Zero-point isotope shift between ⁷⁹Br₂ and ⁷⁹Br⁸¹Br

The ¹Σ⁺ state of ⁷⁹Br₂, not rotating, is modelled in cm⁻¹ on the whole line by

H = −1.09367 d²/dx² + V, V = 23070y² + 600y³ − 100y⁴ − 500y⁵, y = 1 − e⁻ˣ < 1.

Here x = 1.6(r − 2.31) for a bond length r in Å, and the reduced mass 39.4592 u gives the kinetic coefficient K = 1.09367. V was fitted to CCSD(T)/def2-TZVPP energies from 2.12 to 2.60 Å (rms error 0.4 cm⁻¹ about its unrounded minimum) and made to keep a single well outside that range; the rounded numbers define H.

For ⁷⁹Br⁸¹Br (reduced mass 39.9524 u) V is the same and K = 1.08017. With E(K) the lowest eigenvalue, bound Δ = E(1.09367) − E(1.08017), and the rms spread of r in ⁷⁹Br₂. All claims are about this model, not about experiment.

Bounds, including derived ones and any figure marked "at least", are rounded outwards (lower ones down, upper ones up). Percentages of Δ come from the printed bounds, and ⟨V⟩ is the printed upper bound less the kinetic energy.

Sturm's theorem gives V ≥ 22772y², a Morse curve, so at each K used below

E(K) ≥ √(22772K) − K/4.

This is 157.53 for ⁷⁹Br₂ and 156.56 for ⁷⁹Br⁸¹Br. The state exp(−px − be⁻ˣ) has kinetic energy Kp/2. For ⁷⁹Br₂, p = 144.72 and b = 145.2 give 79.137961 and ⟨V⟩ ≈ 79.434471, so E ≤ 158.572432, with energy variance 0.08452. For ⁷⁹Br⁸¹Br, p = 145.62 and b = 146.1 give 78.647178 and ⟨V⟩ ≈ 78.945187, so E ≤ 157.592365, with energy variance 0.08332. From V ≥ 22700y², the next levels are at least 470.2 and 467.3. Temple's inequality subtracts 0.08452/311.63 and 0.08332/309.71, leaving the lower bounds 158.572160 and 157.592095.

Subtracting gives −0.1 ≤ Δ ≤ 2.1 with the Morse bound, which does not even fix the sign. But H is linear in K, so E(K) is concave, and the slope Δ/0.0135 lies between those of chords reaching a distance h further out on either side, to fictitious masses. Errors in E are then multiplied by 0.0135/h, while curvature costs more as h grows. With h = 0.2, the Morse formula gives E(1.29367) ≥ 171.31 and E(0.88017) ≥ 141.35, so

(171.31 − 158.572432)/0.2 ≤ Δ/0.0135 ≤ (157.592365 − 141.35)/0.2, or 0.85 ≤ Δ ≤ 1.10.

The table repeats this with three grades of bound on E, each also calculated at the fictitious masses. The last multiplies the trial state by a sextic in y (5 ms per mass), which gives [158.5723411, 158.5723412] and [157.5922747, 157.5922748] for the two real ones.

Δ from | Morse | Temple | Temple, 7 functions
subtraction | [−0.1, 2.1] | [0.97979, 0.98034] | [0.9800663, 0.9800665]
h = 0.5 | [0.85, 1.16] | [0.88, 1.14] | [0.88, 1.14]
h = 0.2 | [0.85, 1.10] | [0.935, 1.034] | [0.935, 1.034]
h = 0.04 | [0.61, 1.34] | [0.968, 0.993] | [0.968, 0.993]
h = 0.01 | [−0.5, 2.4] | [0.974, 0.986] | [0.974, 0.986]
h = 0.002 | [−7, 8] | [0.974, 0.986] | [0.9765, 0.9836]

With the Morse bound, chords at h = 0.2 narrow the width from 224% of Δ to 26%. With Temple's, subtraction (0.056% of Δ) beats the best chords (1.2%, at h = 0.01). With 7 functions, subtraction (2.0×10⁻⁵% of Δ) beats the best chords (0.72%, at h = 0.002). The table's best ends give 0.9800663 ≤ Δ ≤ 0.9800665 cm⁻¹. The harmonic rule √23070·(√1.09367 − √1.08017) = 0.9834015 is too high by at least 0.0033; less the Morse term 0.0135/4 it is 0.9800265, too low by at least 3.9×10⁻⁵.

The slope dE/dK is ⟨−d²/dx²⟩. Chords to K = 1.09367 ± 0.001, with 11 functions, put it between 72.355 and 72.389, so Heisenberg's inequality gives Var x ≥ 1/(4·72.389). In the other direction, the sum rule Σₙ(Eₙ − E₀)|x₀ₙ|² = 1.09367 gives Var x ≤ 1.09367/(E₁ − E₀). From V ≥ 22800(y + 0.0005)² − 1, E₂ ≥ 782, and Lehmann's method with 10 functions proves E₁ − E₀ ≥ 315.565. Dividing by the scale 1.6 Å⁻¹, the rms spread of r in ⁷⁹Br₂ lies in [3.6729, 3.6795] pm. A grid solution has 3.6764 pm, with 0.33% of the sum rule beyond n = 1 (both uncertified). The harmonic value 3.66712 pm is too low by at least 0.0057 pm.

Gaps and ratios use the printed bounds unless stated. Intermediate decimals and uncertified values are each rounded from full precision.